A moment hierarchy for spins 5/2 on a ring of 17 with third-neighbour bonds

All 17 sites have spin s = 5/2. H = Σ J Sᵢ·Sⱼ over 34 bonds:
J = 1 on the path 1–2–…–17, 1–4, 1–15, 1–17, 2–5, 2–16, 3–6, 3–17, 4–7, 5–8, 6–9, 7–10, 8–11, 9–12, 10–13, 11–14, 12–15, 13–16, 14–17
It has 1.7×10¹³ states and 34 site symmetries. Enclose its ground-state energy E₀.

Bounds, including those in the coupled state's steps, are rounded outwards (lower ones down, upper ones up), and μ is rounded up. Gaps and percentages come from the printed bounds.

Luttinger–Tisza. The matrix J has det(x − J) = (x − 4)(x⁸ + 2x⁷ − 11x⁶ − 14x⁵ + 19x⁴ + 14x³ − 11x² − 2x + 1)². Its lowest eigenvalue is about −3.6664 (2-fold), so J + μ ⪰ 0 for μ = 3.667. Then H + ½Σ μSᵢ² is a sum of squares, and E₀ ≥ −½Σ μ s(s+1) = −½(17×3.667×8.75) ≥ −272.74. With s² instead, unentangled states have ⟨H⟩ ≥ −194.81.

Or split H into solvable pieces and their symmetry images, and add up the minima. S(A) sums the spins on the sites A:
  0.5 S₁·S(2,4,15,17) ≥ −0.5×(5/2)×(10 + 1) = −13.75 [17 images]
Pairs in several pieces get their full J: 2×0.5 = 1 on 1–2, 1–4 (and pairs equivalent by symmetry). So E₀ ≥ −17×13.75 = −233.75. Luttinger–Tisza's optimum would make 0.5 S₁·S(2,4,15,17) ≈ −16.0, below its minimum.

From above, couple spins of sizes a and b to c (a ⊗ b → c), step by step. In a coupled state Sᵢ acts as gᵢS(A) (projection theorem), with g = 1 at first. Joining A to B adds the energy K times the product S(A)·S(B), where K = Σ J gᵢgⱼ over the bonds between them:
  Align S(1,14,16) to 15/2: g = 1/3.
  Align S(3,5) to 5: g = 1/2.
  Align S(4,6,8) to 15/2: g = 1/3.
  Align S(9,11,13) to 15/2: g = 1/3.
  Align S(10,12) to 5: g = 1/2.
  Align S(15,17) to 5: g = 1/2.
  S(4,6,8) with S₇, 15/2 ⊗ 5/2 → 5: product (30 − 63.75 − 8.75)/2 = −21.25, K = 3×1×(1/3) = 1, energy −21.25; g scales by (63.75 − 21.25)/30 = 17/12 and −5/12.
  S₂ with S(4,6,7,8), 5/2 ⊗ 5 → 15/2: product (63.75 − 8.75 − 30)/2 = 12.5, K = 0, energy 0; g scales by (8.75 + 12.5)/63.75 = 1/3 and 2/3.
  S(2,4,6,7,8) with S(3,5), 15/2 ⊗ 5 → 5/2: product (8.75 − 63.75 − 30)/2 = −42.5, K = 2×1×(1/3)×(1/2) + 5×1×(17/54)×(1/2) = 121/108, energy < −47.615; g scales by (63.75 − 42.5)/8.75 = 17/7 and −10/7.
  S(9,11,13) with S(10,12), 15/2 ⊗ 5 → 5/2: product (8.75 − 63.75 − 30)/2 = −42.5, K = 6×1×(1/3)×(1/2) = 1, energy −42.5; g scales by (63.75 − 42.5)/8.75 = 17/7 and −10/7.
  S(2…8) with S(9…13), 5/2 ⊗ 5/2 → 3: product (12 − 8.75 − 8.75)/2 = −2.75, K = 3×1×(289/378)×(17/21) + 1×(−5/7)×(−85/126) = 442/189, energy −2431/378; g scales by 1/2 and 1/2.
  S(2…13) with S(15,17), 3 ⊗ 5 → 8: product (72 − 12 − 30)/2 = 15, K = 2×1×(−5/14)×(1/2) = −5/14, energy −75/14; g scales by (12 + 15)/72 = 3/8 and 5/8.
  S(1,14,16) with S(2…13,15,17), 15/2 ⊗ 8 → 1/2: product (0.75 − 63.75 − 72)/2 = −67.5, K = 5×1×(17/112)×(1/3) + 1×(289/2016)×(1/3) + 6×1×(5/16)×(1/3) = 5599/6048, energy < −62.488.
So E₀ ≤ −21.25 − 47.615 − 42.5 − 2431/378 − 75/14 − 62.488 < −185.64, with S = 1/2.

Matrix-product states of spin 1/2 keeping 10, 30, 100 and 300 multiplets (67 s) certify E₀ ≤ −205.32, −211.52, −212.57 and −212.66. From below, minimize ⟨H⟩ over moments that obey ⟨O†O⟩ ≥ 0 for O in a growing span of operators, and two commutator conditions that any ground state meets. Quadratics are Sᵢ·Sⱼ, Sᵢ×Sⱼ and the symmetric traceless tensors SᵢᵃSⱼᵇ (also with i = j). Gaps are relative to the best trial energy, −212.66:
  the identity and the 17 spins, which is Luttinger–Tisza with the best μ (8 moments, <0.1 s): E₀ ≥ −272.69, gap 28%
  + quadratics on the 34 bonds (93 moments, 0.1 s): E₀ ≥ −215.81, gap 1.5%
  + quadratics on 85 pairs within distance 2 (282 moments, 0.4 s): E₀ ≥ −215.16, gap 1.2%
  + quadratics on all 136 pairs (332 moments, 0.8 s): E₀ ≥ −214.58, gap 0.90%
  + ⟨[H, Sᵢ·Sⱼ×Sₖ]⟩ = 0 (332 moments, 0.6 s): E₀ ≥ −214.55, gap 0.89%
  + ⟨[O†, [H, O]]⟩ ≥ 0 (332 moments, 2 s): E₀ ≥ −214.06, gap 0.66%
  + Sᵢ(Sⱼ·Sₖ) and Sᵢ·Sⱼ×Sₖ on connected sites (2379 moments, 20 s): E₀ ≥ −213.08, gap 0.20%
So −12.535 ≤ E₀/17 ≤ −12.509. Entanglement gains at least −194.81 + 212.66 = 17.85, and the enclosure's width, 0.42, is 2.4% of that.

The quadratics gain 58.11 in reaching −214.58. That bound falls to −219.68 (9% of the gain lost) without Sᵢ·Sⱼ, falls to −256.76 (73% of the gain lost) without Sᵢ×Sⱼ and falls to −214.62 (under 1% of the gain lost) without the tensors.

Uncertified mean ⟨Sᵢ·Sⱼ⟩ in the last relaxation (trial state in brackets), for 119 of the 136 pairs:
  distance 1: −6.75 (−6.74) on 17 pairs like 1–2, −5.78 (−5.77) on 17 pairs like 1–4
  distance 2: 5.75 (5.75) on 17 pairs like 1–3, 4.49 (4.48) on 17 pairs like 1–5, 2.67 (2.66) on 17 pairs like 1–7
  distance 3: −3.63 (−3.63) on 17 pairs like 1–6, −1.64 (−1.64) on 17 pairs like 1–8
The pieces' gap of 9.9% arises as the trial state's unrounded correlations give 0.5 S₁·S(2,4,15,17) ≈ −12.5 against −13.75.

With ⟨H⟩ at most the trial energy, quadratics and commutators certify that in any ground state ⟨Sᵢ·Sⱼ⟩, averaged over the 17 pairs like 1–4, is in [−5.91, −5.68], out of [−8.75, 6.25]. Likewise S(S+1) ≤ 6.5, so the total spin is at most 3/2.